Temple's inequality by Wick ordering in three dimensions

(a) A particle in three dimensions has H = −∇² + V with V = x⁴/10 + x²y² + x²z²/5 + y⁴/2 + 2y²z² + z⁴ + x² + y² (ħ²/2m = 1). E₀ is its lowest energy. Enclose E₀ from the mean and variance of H in a Gaussian.
(b) As in (a), with V = x⁴/10 + 2x²y² + x²z²/5 + y⁴/2 + 2y²z² + z⁴ + x² + y².

Bounds are rounded outwards (lower ones down, upper ones up), and energy variances are rounded up. Gaps and percentages come from the rounded numbers as printed.

(a) The ground state is unchanged by every reversal of coordinates that keeps V; let E₁ be the next such level. With V₀ = 16x²/9 + 25y²/9 + 16z²/9,
  V − V₀ = (1/10)(x² + 5y²/3 + z² − 35/9)² + (2/9)(y² + 3z²/2 − 13/12)² + (2/5)(z² − 25/72)² + 2x²y²/3 + y²z² − 4721/2592
V₀'s first such excited state is the one that grows as x² times its Gaussian, at 4/3 + 5/3 + 4/3 + 8/3 + 8/3 = 29/3, so E₁ ≥ 29/3 − 4721/2592 > 39/5 = ρ. If E₁ ≥ ρ, then (H − E₀)(H − ρ) ≥ 0, so a state of mean energy η < ρ and variance σ² gives Temple's bounds η − σ²/(ρ − η) ≤ E₀ ≤ η.

If a Gaussian φ² gives x the variance α, the Wick powers :x²: = x² − α, :x³: = x³ − 3αx and :x⁴: = x⁴ − 6αx² + 3α² are orthogonal, with ⟨(:xⁿ:)²⟩ = n!αⁿ. Mixed powers are their products. In them, the constant term of Hφ/φ is η and the rest gives σ².

Take φ = e^(−x²/2 − y² − z²), with variances (1/2, 1/4, 1/4). Then
  Hφ/φ = x⁴/10 + x²y² + x²z²/5 + y⁴/2 + 2y²z² + z⁴ − 3y² − 4z² + 5
    = (1/10):x⁴: + :x²y²: + (1/5):x²z²: + (1/2):y⁴: + 2:y²z²: + :z⁴: + (3/5):x²: − (5/4):y²: − (19/10):z²: + 621/160
  σ² = (1/10)²(3/2) + (1/16) + (1/5)²(1/16) + (1/2)²(3/32) + 2²(1/64) + (3/32) + (3/5)²(1/2) + (5/4)²(1/8) + (19/10)²(1/8) ≤ 1.09
with 41% of that from :z²:. So η = 621/160 and E₀ ≥ 621/160 − 1.09/(39/5 − 621/160) > 3.603.

Take φ = e^(−2x²/3 − 5y²/6 − 5z²/6), with variances (3/8, 3/10, 3/10). Then
  Hφ/φ = x⁴/10 + x²y² + x²z²/5 + y⁴/2 + 2y²z² + z⁴ − 7x²/9 − 16y²/9 − 25z²/9 + 14/3
    = (1/10):x⁴: + :x²y²: + (1/5):x²z²: + (1/2):y⁴: + 2:y²z²: + :z⁴: − (347/1800):x²: + (7/72):y²: − (109/360):z²: + 36197/9600
  σ² = (1/10)²(243/512) + (81/1600) + (1/5)²(81/1600) + (1/2)²(243/1250) + 2²(81/2500) + (243/1250) + (347/1800)²(9/32) + (7/72)²(9/50) + (109/360)²(9/50) ≤ 0.459
with 42% of that from :z⁴:. So η = 36197/9600 and E₀ ≥ 36197/9600 − 0.459/(39/5 − 36197/9600) > 3.656.

So 3.656 ≤ E₀ ≤ 3.771, a gap of 3.1% of the zero-point energy. Numerically (uncertified) E₀ ≈ 3.7380. On the same scale the lower bounds 3.603 and 3.656 miss it by 3.6% and 2.2%, and the upper bounds 3.882 and 3.771 by 3.9% and 0.88%.

(b) With V₀ = 16x²/9 + 25y²/9 + 16z²/9,
  V − V₀ = (1/10)(x² + 5y²/3 + z² − 35/9)² + (2/9)(y² + 3z²/2 − 13/12)² + (2/5)(z² − 25/72)² + 5x²y²/3 + y²z² − 4721/2592
V₀'s first such excited state is the one that grows as x² times its Gaussian, at 4/3 + 5/3 + 4/3 + 8/3 + 8/3 = 29/3, so E₁ ≥ 29/3 − 4721/2592 > 39/5 = ρ.

Take φ = e^(−x²/2 − y² − z²), with variances (1/2, 1/4, 1/4). Then
  Hφ/φ = x⁴/10 + 2x²y² + x²z²/5 + y⁴/2 + 2y²z² + z⁴ − 3y² − 4z² + 5
    = (1/10):x⁴: + 2:x²y²: + (1/5):x²z²: + (1/2):y⁴: + 2:y²z²: + :z⁴: + (17/20):x²: − (3/4):y²: − (19/10):z²: + 641/160
  σ² = (1/10)²(3/2) + 2²(1/16) + (1/5)²(1/16) + (1/2)²(3/32) + 2²(1/64) + (3/32) + (17/20)²(1/2) + (3/4)²(1/8) + (19/10)²(1/8) ≤ 1.33
with 34% of that from :z²:. So η = 641/160 and E₀ ≥ 641/160 − 1.33/(39/5 − 641/160) > 3.655.

Take φ = e^(−3x²/4 − 7y²/8 − 7z²/8), with variances (1/3, 2/7, 2/7). Then
  Hφ/φ = x⁴/10 + 2x²y² + x²z²/5 + y⁴/2 + 2y²z² + z⁴ − 5x²/4 − 33y²/16 − 49z²/16 + 5
    = (1/10):x⁴: + 2:x²y²: + (1/5):x²z²: + (1/2):y⁴: + 2:y²z²: + :z⁴: − (59/140):x²: + (11/336):y²: − (1193/1680):z²: + 2861/735
  σ² = (1/10)²(8/27) + 2²(16/441) + (1/5)²(16/441) + (1/2)²(384/2401) + 2²(64/2401) + (384/2401) + (59/140)²(2/9) + (11/336)²(8/49) + (1193/1680)²(8/49) ≤ 0.579
with 28% of that from :z⁴:. So η = 2861/735 and E₀ ≥ 2861/735 − 0.579/(39/5 − 2861/735) > 3.744.

So 3.744 ≤ E₀ ≤ 3.893, a gap of 3.9% of the zero-point energy. Numerically (uncertified) E₀ ≈ 3.8415. On the same scale the lower bounds 3.655 and 3.744 miss it by 4.9% and 2.5%, and the upper bounds 4.007 and 3.893 by 4.3% and 1.3%.